Partition function of an Ising spin glass on a prism over a 6-gon

Spins σ = ±1 on sites a to l have H = −ΣJσσ′ over 18 bonds.
J = 1: ab, af, ag, cd, de, ef, fl, jk
J = −1: ci, gl, hi
J = 2: bc, bh, dj, ek, kl
J = −2: gh, ij
Bound ln Z at kT = 2.

Bounds are rounded outwards (lower ones down, upper ones up), and the gaps between them come from the printed numbers.

As a trial state, keep only the tree af, bc, bh, ci, dj, ek, fl, gh, ij, jk, kl. Correlations multiply along it, with t₁ = tanh(1/2) = 0.4621 and t₂ = tanh(1) = 0.7616, so the other bonds' J⟨σσ⟩ are: ab via flkjic, t₁⁴t₂³; ag via flkjicbh, −t₁⁴t₂⁵; cd via ij, t₁t₂²; de via jk, t₁t₂²; ef via kl, t₁t₂²; gl via hbcijk, t₁²t₂⁵; hi via bc, t₁t₂². Gibbs–Bogoliubov adds (4t₁t₂² + t₁⁴t₂³ + t₁²t₂⁵ − t₁⁴t₂⁵)/T to 12 ln 2 + 4 ln cosh(1/2) + 7 ln cosh(1), so ln Z ≥ 12.402. Retuning the tree's correlations gives 12.948, with ci moving most, to −0.93.

If a random tree contains each bond with probability ρ, then H is the mean of tree models with couplings J/ρ, and convexity bounds ln Z from above. With the two trees
ab, ag, bc, bh, cd, de, dj, ef, ek, gl, hi
af, bc, bh, ci, dj, ek, fl, gh, ij, jk, kl
equally likely, ln Z ≤ 12 ln 2 + (19/2) ln cosh(1) + (3/2) ln cosh(2) ≤ 14.427. Weighting all spanning trees by Π|J| makes ρ = |J| times the effective resistance: it runs from about 0.48 on ci to about 0.74 on kl. The unrounded values give 14.379.

Any n sites can hold Σρ ≤ n − 1, and within that limit the best ρ evens out |J|/ρ. The densest part is the whole graph, with Σ|J| = 25 for eleven tree bonds. So ln Z ≤ 12 ln 2 + 11 ln cosh(25/22) ≤ 14.272, whatever the signs.

Splitting Z by the relative signs of some spins merges them into one, which feels the sum of their fields. Each line bounds one branch's ln Z with its own best ρ, after any constant ΣJσσ′/T among the merged spins.
b = g: field 2a + 2c − l; 11 ln 2 + 9 ln cosh(10/9) + ln cosh(1/2) ≤ 12.4325
b = −g: field 2c + 4h + l; 11 ln 2 + ln cosh(2) + 7 ln cosh(8/7) + ln cosh(1) + ln cosh(1/2) ≤ 13.3295
b = g = f: field 3a + 2c + e; 10 ln 2 + ln cosh(3/2) + 6 ln cosh(13/12) + ln cosh(1) + ln cosh(1/2) ≤ 11.3327
b = g = −f: field a + 2c − e − 2l; 10 ln 2 + 7 ln cosh(17/14) + 2 ln cosh(1/2) ≤ 11.4112
b = −g = f: field a + 2c + e + 4h + 2l; 10 ln 2 + ln cosh(2) + 7 ln cosh(9/7) + ln cosh(1/2) ≤ 13.0401
b = −g = −f: field −a + 2c − e + 4h; 10 ln 2 + ln cosh(2) + 6 ln cosh(7/6) + ln cosh(1) + ln cosh(1/2) ≤ 12.2069
b = g = f = d: field 3a + 3c + 2e + 2j; 9 ln 2 + 2 ln cosh(3/2) + 4 ln cosh(5/4) + ln cosh(1) + ln cosh(1/2) ≤ 11.0461
b = g = f = −d: field 3a + c − 2j; 9 ln 2 + ln cosh(3/2) + 5 ln cosh(1) + 2 ln cosh(1/2) ≤ 9.5029
b = g = −f = d: field a + 3c + 2j − 2l; 9 ln 2 + ln cosh(3/2) + 4 ln cosh(5/4) + ln cosh(1) + 2 ln cosh(1/2) ≤ 10.3108
b = g = −f = −d: field a + c − 2e − 2j − 2l; 9 ln 2 + 4 ln cosh(11/8) + 2 ln cosh(1) + 2 ln cosh(1/2) ≤ 10.3214
b = −g = f = d: field a + 3c + 2e + 4h + 2j + 2l; 9 ln 2 + ln cosh(2) + 6 ln cosh(3/2) + ln cosh(1/2) ≤ 12.8161
b = −g = f = −d: field a + c + 4h − 2j + 2l; 9 ln 2 + ln cosh(2) + 4 ln cosh(5/4) + 2 ln cosh(1) + ln cosh(1/2) ≤ 11.0940
b = −g = −f = d: field −a + 3c + 4h + 2j; 9 ln 2 + ln cosh(2) + 3 ln cosh(3/2) + 2 ln cosh(1) + 2 ln cosh(1/2) ≤ 11.2375
b = −g = −f = −d: field −a + c − 2e + 4h − 2j; 9 ln 2 + ln cosh(2) + 4 ln cosh(5/4) + 2 ln cosh(1) + ln cosh(1/2) ≤ 11.0940
The table sums Z over these branches and those of further splits, giving each its own retuned tree for the lower bound. The spins are picked greedily for the upper bound, in an untimed search. Gaps are relative to ln Z − 12 ln 2, which by enumeration is 4.841.
spins merged | ln Z ≥ | ln Z ≤ | gap | time
bg | 13.029 | 13.672 | 13% | 0.1 s
bgf | 13.057 | 13.635 | 12% | 0.2 s
bgfd | 13.113 | 13.476 | 7.5% | 0.3 s
bgfdi | 13.143 | 13.257 | 2.4% | 0.2 s
bgfdik | 13.159 | 13.160 | 0.021% | 0.1 s

Of six rings of 4 bonds, abhg and aflg are frustrated. Enumeration gives the levels −23 (×2), −21 (×2), −19 (×4), −17 (×6), … and ln Z = 13.159. Bethe's choice ρ = 1 gives 12.675, which the bounds already show to be too low. At other temperatures, without branching, ln Z is bounded as follows.
T | tree ≥ | exact | reweighted ≤
8 | 8.56 | 8.62 | 8.76
4 | 9.35 | 9.54 | 10.01
1 | 23.85 | 23.86 | 25.81
1/2 | 46.71 | 46.71 | 50.70